Which excitation classes a density-matrix bound needs: HBeSiH₃, (6e, 8o)

The model geometry is C3v, with these bond lengths in Å: Be–Si 2.19; Be–H1 1.35; Si–H2, Si–H3, Si–H4 1.50. Angles: Si–Be–H1 180°, H2–Si–Be 112°. H is the Coulomb Hamiltonian of 6 electrons in the 8 natural orbitals of a ¹A′ CASSCF/cc-pVDZ solution, with 8 inner orbitals (7 a′, 1 a″) kept full. This finite model is defined by its integrals in double precision, and its lower bounds say nothing about the continuum.

Orbitals (Cs labels; main atomic weights; outer means beyond the valence shells):
1 (a′): σ(Si–H3, Si–H4); H3/H4 1s 44%, Si 3p 25%, Si 3s 23%
2 (a″): σ(Si–H3, Si–H4); H3/H4 1s 57%, Si 3p 42%
3 (a′): σ(Si–H2); H2 1s 50%, Si 3p 40%
4 (a′): σ*(Si–H); H3/H4 1s 34%, Si 3s 34%, Si 3p 16%
5 (a″): σ*(Si–H3, Si–H4); Si 3p 54%, H3/H4 1s 41%
6 (a′): σ*(Si–H2); Si 3p 54%, H2 1s 28%
7 (a′), 8 (a″): outer

The determinant Φ with occupations |22200000⟩ lies at −305.8643 hartree. E is H's lowest singlet eigenvalue, in millihartree (mEh) from there, and −E will be called the correlation energy. If operators are sorted by whether each index is filled or empty in Φ, which classes tighten the lower bound?

Energy bounds are rounded outwards (lower ones down, upper ones up). The gaps and percentages that follow come from the printed numbers.

⟨H⟩ is linear in the one- and two-electron density matrices (the moments), so its minimum under conditions that every state obeys is a lower bound, here certified in interval arithmetic. The minimizing moments are called the optimum. With annihilators a, occupations n = a†a and their total N, ⟨B†B⟩ ≥ 0 for any linear combination B of monomials aa (D), a†a† (Q) or a†a (G). For aaa (T1) or a†aa (T2), the three-electron terms cancel in ⟨B†B + BB†⟩ ≥ 0. The moments are spin-invariant, and obey the sum rules ⟨X(N − 6)⟩ = ⟨XS_z⟩ = 0 for X = 1 or a†a.

Full CI (606 ¹A′ functions) gives a state Ψ with the leading weights |22200000⟩ 0.963, |11211000⟩ 0.0060, |22000200⟩ 0.0042, |20202000⟩ 0.0033, |22010100⟩ 0.0028, |22000020⟩ 0.0024 and occupations 1.980, 1.973, 1.971, 0.026, 0.019, 0.018, 0.007, 0.005. Ψ proves E ≤ −53.8367 and is numerically exact, so a lower bound's gap to that is its own slack. DQG gives E ≥ −59.92 in 0.2 s, a gap of 6.0833 mEh, or 11% of the correlation energy.

Write o for an annihilator on the filled orbitals 1, 2 and 3, and v for one on the empty 4, 5, 6, 7 and 8. The column Φ has ⟨B†B⟩, or ⟨B†B + BB†⟩, in Φ for a monomial B on distinct spin orbitals. Moments are uncertified. Barring one class of monomials from the B of DQG gives:
class | monomials | Φ | E ≥ without it | factor on the gap
oo (D) | C(6,2) = 15 | 1 | −63.79 | ×1.64
ov (D) | 6×10 = 60 | 0 | −63.27 | ×1.55
vv (D) | C(10,2) = 45 | 0 | −64.50 | ×1.75
o†o† (Q) | C(6,2) = 15 | 0 | −61.66 | ×1.29
o†v† (Q) | 6×10 = 60 | 0 | −60.16 | ×1.04
v†v† (Q) | C(10,2) = 45 | 1 | −61.66 | ×1.29
o†o (G) | 6×6 = 36 | 0 | −70.24 | ×2.70
o†v (G) | 6×10 = 60 | 0 | −102.9 | ×8.07
v†o (G) | 10×6 = 60 | 1 | −96.1 | ×6.95
v†v (G) | 10×10 = 100 | 0 | −66.90 | ×2.15

Without vv, the optimum violates D, for example on orbitals 3 [σ(Si–H2)], 4 [σ*(Si–H)] and 6 [σ*(Si–H2)]. Take B₁ = a₃↓a₃↑, B₂ = a₆↓a₆↑ and B₃ = a₄↓a₄↑.
rounded mean of | Ψ | optimum
B₁†B₁ = n₃↑n₃↓ | 0.983 | 0.982
B₂†B₂ = n₆↑n₆↓ | 0.005 | 0.004
B₃†B₃ = n₄↑n₄↓ | 0.006 | 0.001
B₁†B₂ = a†₃↑a†₃↓a₆↓a₆↑ | −0.065 | −0.074
B₁†B₃ = a†₃↑a†₃↓a₄↓a₄↑ | −0.040 | −0.047
B₂†B₃ = a†₆↑a†₆↓a₄↓a₄↑ | 0.004 | −0.004
For B = B₁ + 5B₂ + 5B₃, the last column gives ⟨B†B⟩ = 0.982 + 25×0.004 + 25×0.001 − 10×0.074 − 10×0.047 − 50×0.004 = −0.303, against 0.408 in Ψ.

Without o†o†, the optimum violates Q, for example on orbitals 2 [σ(Si–H3, Si–H4)], 3 [σ(Si–H2)] and 5 [σ*(Si–H3, Si–H4)]. Take B₁ = a†₅↑a†₅↓, B₂ = a†₃↑a†₃↓ and B₃ = a†₂↑a†₂↓.
rounded mean of | Ψ | optimum
B₁†B₁ = (1−n₅↑)(1−n₅↓) = 1 − n₅↑ − n₅↓ + n₅↑n₅↓ | 0.9860 | 0.9861
B₂†B₂ = (1−n₃↑)(1−n₃↓) = 1 − n₃↑ − n₃↓ + n₃↑n₃↓ | 0.0116 | 0.0110
B₃†B₃ = (1−n₂↑)(1−n₂↓) = 1 − n₂↑ − n₂↓ + n₂↑n₂↓ | 0.0079 | 0.0074
B₁†B₂ = a₅↓a₅↑a†₃↑a†₃↓ = a†₃↑a†₃↓a₅↓a₅↑ | −0.0114 | −0.0346
B₁†B₃ = a₅↓a₅↑a†₂↑a†₂↓ = a†₂↑a†₂↓a₅↓a₅↑ | −0.0573 | −0.0670
B₂†B₃ = a₃↓a₃↑a†₂↑a†₂↓ = a†₂↑a†₂↓a₃↓a₃↑ | 0.0019 | −0.0066
For B = B₁ + 5B₂ + 8B₃, the last column gives ⟨B†B⟩ = 0.9861 + 25×0.0110 + 64×0.0074 − 10×0.0346 − 16×0.0670 − 80×0.0066 = −0.2113, against 0.9028 in Ψ.

Without o†v, the optimum violates G, for example on orbitals 1, 2 [σ(Si–H3, Si–H4)], 3 [σ(Si–H2)] and 6 [σ*(Si–H2)]. Take B₁ = n₂↑, B₂ = n₃↑ and B₃ = a†₁↑a₆↑.
rounded mean of | Ψ | optimum
B₁†B₁ = n₂↑ | 0.987 | 0.973
B₂†B₂ = n₃↑ | 0.986 | 0.972
B₃†B₃ = (1−n₁↑)n₆↑ = n₆↑ − n₁↑n₆↑ | 0.001 | 0.010
B₁†B₂ = n₂↑n₃↑ | 0.973 | 0.968
B₁†B₃ = n₂↑a†₁↑a₆↑ | 0.000 | −0.017
B₂†B₃ = n₃↑a†₁↑a₆↑ | 0.000 | 0.004
For B = B₁ − B₂ + B₃, the last column gives ⟨B†B⟩ = 0.973 + 0.972 + 0.010 − 2×0.968 − 2×0.017 − 2×0.004 = −0.023, against 0.028 in Ψ.

Now add one three-index class to DQG. An eigenvalue is the least value of a condition's mean square over B with coefficients of norm 1, here at the DQG optimum (– if above −10⁻⁵).
class | monomials | Φ | eigenvalue | E ≥ | gap closed
ooo (T1) | C(6,3) = 20 | 1 | – | −59.92 | 0%
oov (T1) | C(6,2)×10 = 150 | 0 | −0.0014 | −59.75 | 2.8%
ovv (T1) | 6×C(10,2) = 270 | 0 | −0.0021 | −59.18 | 12%
vvv (T1) | C(10,3) = 120 | 1 | – | −59.92 | 0%
o†oo (T2) | 6×C(6,2) = 90 | 0 | −0.00091 | −59.90 | 0.3%
o†ov (T2) | 6×6×10 = 360 | 0 | −0.0026 | −58.99 | 15%
o†vv (T2) | 6×C(10,2) = 270 | 1 | – | −59.92 | 0%
v†oo (T2) | 10×C(6,2) = 150 | 1 | – | −59.92 | 0%
v†ov (T2) | 10×6×10 = 600 | 0 | −0.0032 | −57.87 | 34%
v†vv (T2) | 10×C(10,2) = 450 | 0 | −0.0017 | −59.65 | 4.4%

Within v†ov, the DQG optimum violates T2, for example on orbitals 2 [σ(Si–H3, Si–H4)], 3 [σ(Si–H2)] and 7, 8 [outer]. Take B₁ = a†₈↓a₇↓a₂↑ and B₂ = a†₈↓a₈↑a₃↓ (braces are anticommutators).
rounded mean of | Ψ | DQG
{B₁†, B₁} = n₂↑n₇↓(1−n₈↓) + (1−n₂↑)(1−n₇↓)n₈↓ = n₈↓ + n₂↑n₇↓ − n₂↑n₈↓ − n₇↓n₈↓ | 0.0045 | 0.0047
{B₂†, B₂} = n₃↓n₈↑(1−n₈↓) + (1−n₃↓)(1−n₈↑)n₈↓ | 0.0008 | 0.0000
{B₁†, B₂} = [(1−n₈↓) + n₈↓]a†₂↑a†₇↓a₈↑a₃↓ = a†₂↑a†₇↓a₈↑a₃↓ | 0.0012 | 0.0015
In the last column B₂ has a mean square of about zero, which by Cauchy–Schwarz leaves no room for such a cross term. For B = B₁ − 3B₂, ⟨B†B + BB†⟩ = 0.0047 + 9×0.0000 − 6×0.0015 = −0.0043, against 0.0045 in Ψ. Alone, this 2×2 block gives E ≥ −59.88, closing 0.7% of the gap.

Two classes in the same B also bring their cross terms. The best six of the 21 pairs within T1 or T2:
pair | their separate shares | E ≥ | gap closed
o†vv with v†ov | 0% and 34% | −55.90 | 66%
o†ov with v†vv | 15% and 4.4% | −56.65 | 54%
o†oo with v†ov | 0.3% and 34% | −57.13 | 46%
o†ov with v†ov | 15% and 34% | −57.30 | 43%
oov with vvv | 2.8% and 0% | −57.47 | 40%
v†ov with v†vv | 34% and 4.4% | −57.54 | 39%

Across o†vv and v†ov, the DQG optimum violates T2, for example on orbitals 2 [σ(Si–H3, Si–H4)], 4 [σ*(Si–H)], 5 [σ*(Si–H3, Si–H4)] and 6 [σ*(Si–H2)]. Take B₁ = a†₂↑a₆↑a₅↑, B₂ = a†₅↓a₄↑a₂↓ and B₃ = a†₄↓a₅↑a₂↓, with {B₁†, B₂} = 0.
rounded mean of | Ψ | DQG
{B₁†, B₁} = (1−n₂↑)n₅↑n₆↑ + n₂↑(1−n₅↑)(1−n₆↑) = n₂↑ − n₂↑n₅↑ − n₂↑n₆↑ + n₅↑n₆↑ | 0.9757 | 0.9795
{B₂†, B₂} = n₂↓n₄↑(1−n₅↓) + (1−n₂↓)(1−n₄↑)n₅↓ | 0.0104 | 0.0096
{B₃†, B₃} = n₂↓(1−n₄↓)n₅↑ + (1−n₂↓)n₄↓(1−n₅↑) | 0.0046 | 0.0022
{B₁†, B₃} = [n₅↑ + (1−n₅↑)]a†₄↓a†₆↑a₂↓a₂↑ = a†₄↓a†₆↑a₂↓a₂↑ | −0.0230 | −0.0248
{B₂†, B₃} = −[n₂↓ + (1−n₂↓)]a†₄↑a†₄↓a₅↓a₅↑ = −a†₄↑a†₄↓a₅↓a₅↑ | −0.0044 | −0.0048
For B = B₁ + 11B₂ + 23B₃, the last column gives ⟨B†B + BB†⟩ = 0.9795 + 121×0.0096 + 529×0.0022 − 46×0.0248 − 506×0.0048 = −0.2647, against 1.3831 in Ψ. Alone, this 3×3 block gains next to nothing.

Across o†ov and v†vv, the DQG optimum violates T2, for example on orbitals 1, 2 [σ(Si–H3, Si–H4)], 4 [σ*(Si–H)], 5 [σ*(Si–H3, Si–H4)] and 6 [σ*(Si–H2)]. Take B₁ = a†₁↓a₅↑a₂↑, B₂ = a†₁↓a₄↑a₁↑ and B₃ = a†₆↓a₆↑a₄↑, with {B₁†, B₃} = 0.
rounded mean of | Ψ | DQG
{B₁†, B₁} = (1−n₁↓)n₂↑n₅↑ + n₁↓(1−n₂↑)(1−n₅↑) = n₁↓ − n₁↓n₂↑ − n₁↓n₅↑ + n₂↑n₅↑ | 0.00647 | 0.00415
{B₂†, B₂} = n₁↑(1−n₁↓)n₄↑ + (1−n₁↑)n₁↓(1−n₄↑) | 0.00521 | 0.00256
{B₃†, B₃} = n₄↑n₆↑(1−n₆↓) + (1−n₄↑)(1−n₆↑)n₆↓ | 0.00125 | 0.00059
{B₁†, B₂} = [(1−n₁↓) + n₁↓]a†₂↑a†₅↑a₄↑a₁↑ = a†₂↑a†₅↑a₄↑a₁↑ | 0.00354 | 0.00279
{B₂†, B₃} = −[n₄↑ + (1−n₄↑)]a†₁↑a†₆↓a₆↑a₁↓ = −a†₁↑a†₆↓a₆↑a₁↓ | −0.00001 | −0.00101
For B = B₁ − 2B₂ − 2B₃, the last column gives ⟨B†B + BB†⟩ = 0.00415 + 4×0.00256 + 4×0.00059 − 4×0.00279 − 8×0.00101 = −0.00249, against 0.01807 in Ψ. Alone, this 3×3 block gains next to nothing.

From the best pair, classes are added according to the eigenvalue that they expose at the last optimum.
added | eigenvalue | spin-adapted operators | E ≥ | gap over −E | DQG gap closed | seconds
o†vv, v†ov | −0.0042 | 330 | −55.90 | 3.8% | 66% | 0.6
o†oo | −0.0026 | 366 | −54.950 | 2.1% | 82% | 0.6
v†vv | −0.00055 | 541 | −54.663 | 1.5% | 86% | 1.6
o†ov | −0.00048 | 676 | −54.075 | 0.44% | 96% | 3.0
v†oo | −0.00004 | 736 | −53.9010 | 0.12% | 99% | 3.5
ooo, oov, ovv, vvv | not calculated | 960 | −53.9009 | 0.12% | 99% | 4.7

With 34% of the operators, o†vv and v†ov bring 67% of what all of T1 and T2 bring.